Casimir bounds for Cr₈Fe₃ as an 11-site fragment of the simple cubic lattice

Sites 1, 2, 3 are Fe³⁺ (s = 5/2); sites 4…11 are Cr³⁺ (s = 3/2). H = Σ J Sᵢ·Sⱼ over 16 bonds (model values, cm⁻¹):
J = 30 on 2–5, 2–8
J = 20 on 1–2, 2–3, 4–5, 5–6, 7–8, 8–9
J = 10 on 1–4, 1–7, 3–6, 3–9
J = 6 on 4–10, 6–11, 7–10, 9–11
Bound E₀, the lowest of its 1.4×10⁷ energies, by splitting H into solvable pieces.

Bounds are rounded outwards (lower ones down, upper ones up). Gaps, the slack and its shares come from the printed numbers.

If H is a sum of pieces, E₀ is at least the sum of their lowest eigenvalues. S(A) sums the spins on the sites A, so S(A)² = Σ s(s+1) + 2Σ Sᵢ·Sⱼ. Two such spins of sizes a and b, coupled to c (written a ⊗ b → c), have S(A)·S(B) = [c(c+1) − a(a+1) − b(b+1)]/2. Images are under the 4 symmetries generated by (1 3)(4 6)(7 9)(10 11) and (4 7)(5 8)(6 9).

Minimizing each bond, E₀ ≥ −2×20×(5/2)×(5/2 + 1) − 4×10×(3/2)×(5/2 + 1) − 2×30×(3/2)×(5/2 + 1) − 4×20×(3/2)×(3/2 + 1) − 4×6×(3/2)×(3/2 + 1) = −1265. That would need S₂·S(1,3,5,8) = −2×8.75 − 2×5.25 = −28, below its minimum −22.5.

A star is a site with some of its neighbours. A linear program shares the couplings among stars:
  16 S₂·S(1,3,5,8) ≥ −16×(5/2)×(8 + 1) = −360
  4 S₁·S(2,4,7) ≥ −4×(5/2)×(11/2 + 1) = −65; likewise S₃·S(2,6,9)
  6 S₄·S(1,5,10) ≥ −6×(3/2)×(11/2 + 1) = −58.5; likewise S₆·S(3,5,11), S₇·S(1,8,10) and S₉·S(3,8,11)
  14 S₅·S(2,4,6) ≥ −14×(3/2)×(11/2 + 1) = −136.5; likewise S₈·S(2,7,9)
Pairs in several pieces get their full J: 16 + 4 = 20 on 1–2; 6 + 4 = 10 on 1–4; 16 + 14 = 30 on 2–5; 14 + 6 = 20 on 4–5 (and pairs equivalent by symmetry). So E₀ ≥ −360 − 2×65 − 4×58.5 − 2×136.5 = −997. Bicliques such as S(1,5)·S(2,4) gain nothing.

Any state's mean energy bounds E₀ from above. A collinear state with 2, 4, 6, 7, 9 down satisfies every bond and gives −2×125 − 2×112.5 − 4×45 − 4×37.5 − 4×13.5 = −859. In a coupled state Sᵢ acts as gᵢS(A) (projection theorem), with g = 1 at first. Joining A to B adds the energy K times the product S(A)·S(B), where K = Σ J gᵢgⱼ over the bonds between them:
  Align S(1,3,5,8) to 8: g = 3/16 for s = 3/2 and 5/16 for s = 5/2.
  Align S(4,7) to 3: g = 1/2.
  Align S(6,9) to 3: g = 1/2.
  S(1,3,5,8) with S₂, 8 ⊗ 5/2 → 11/2: product (35.75 − 72 − 8.75)/2 = −22.5, K = 2×20×(5/16) + 2×30×(3/16) = 23.75, energy −534.375; g scales by (72 − 22.5)/35.75 = 18/13 and −5/13.
  S(1,2,3,5,8) with S₁₀, 11/2 ⊗ 3/2 → 7: product (56 − 35.75 − 3.75)/2 = 8.25, K = 0, energy 0; g scales by (35.75 + 8.25)/56 = 11/14 and 3/14.
  S(1,2,3,5,8,10) with S(4,7), 7 ⊗ 3 → 4: product (20 − 56 − 12)/2 = −24, K = 2×10×(495/1456)×(1/2) + 2×20×(297/1456)×(1/2) + 2×6×(3/14)×(1/2) = 6381/728, energy −19143/91; g scales by (56 − 24)/20 = 8/5 and −3/5.
  S(1…5,7,8,10) with S₁₁, 4 ⊗ 3/2 → 11/2: product (35.75 − 20 − 3.75)/2 = 6, K = 0, energy 0; g scales by (20 + 6)/35.75 = 8/11 and 3/11.
  S(1…5,7,8,10,11) with S(6,9), 11/2 ⊗ 3 → 5/2: product (8.75 − 35.75 − 12)/2 = −19.5, K = 2×10×(36/91)×(1/2) + 2×20×(108/455)×(1/2) + 2×6×(3/11)×(1/2) = 10350/1001, energy −15525/77.
So E₀ ≤ −534.375 − 19143/91 − 15525/77 < −946.36, with S = 5/2.

method | certified E₀ | relative gap to −969.34
16 bonds | ≥ −1265.00 | 31%
+ 45 stars | ≥ −997.00 | 2.9%
+ 6 bicliques | ≥ −997.00 | 2.9%
+ mixtures of S(A)², S(B)², S(A)·S(B) on pairs, ≤ 6 connected sites, stars or bicliques (0.3 s) | ≥ −997.00 | 2.9%
SDP, ⟨O†O⟩ ≥ 0 for O linear in the spins (20 moments, <0.1 s) | ≥ −1312.83 | 35%
SDP, O quadratic (456 moments, 0.4 s) | ≥ −970.94 | 0.17%
collinear | ≤ −859.00 | 11%
coupled | ≤ −946.36 | 2.4%
matrix-product state (80 multiplets kept, S = 5/2, 2 s) | ≤ −969.34 | 0

Uncertified ⟨Sᵢ·Sⱼ⟩, averaged over images, in the matrix-product state (coupled state in brackets): −6.89 (−7.03) on 1–2, −4.29 (−3.97) on 1–4, −4.21 (−4.22) on 2–5, −2.63 (−2.38) on 4–5, −2.47 (−2.62) on 4–10. The last split's slack, −969.34 + 997 = 27.66, divides among its pieces by how far their means in that state (from unrounded correlations) exceed their minima:
piece | mean | minimum | share with images
6 S₄·S(1,5,10) | −56.34 | −58.5 | 31%
14 S₅·S(2,4,6) | −132.54 | −136.5 | 29%
4 S₁·S(2,4,7) | −61.9 | −65 | 22%
16 S₂·S(1,3,5,8) | −355.1 | −360 | 18%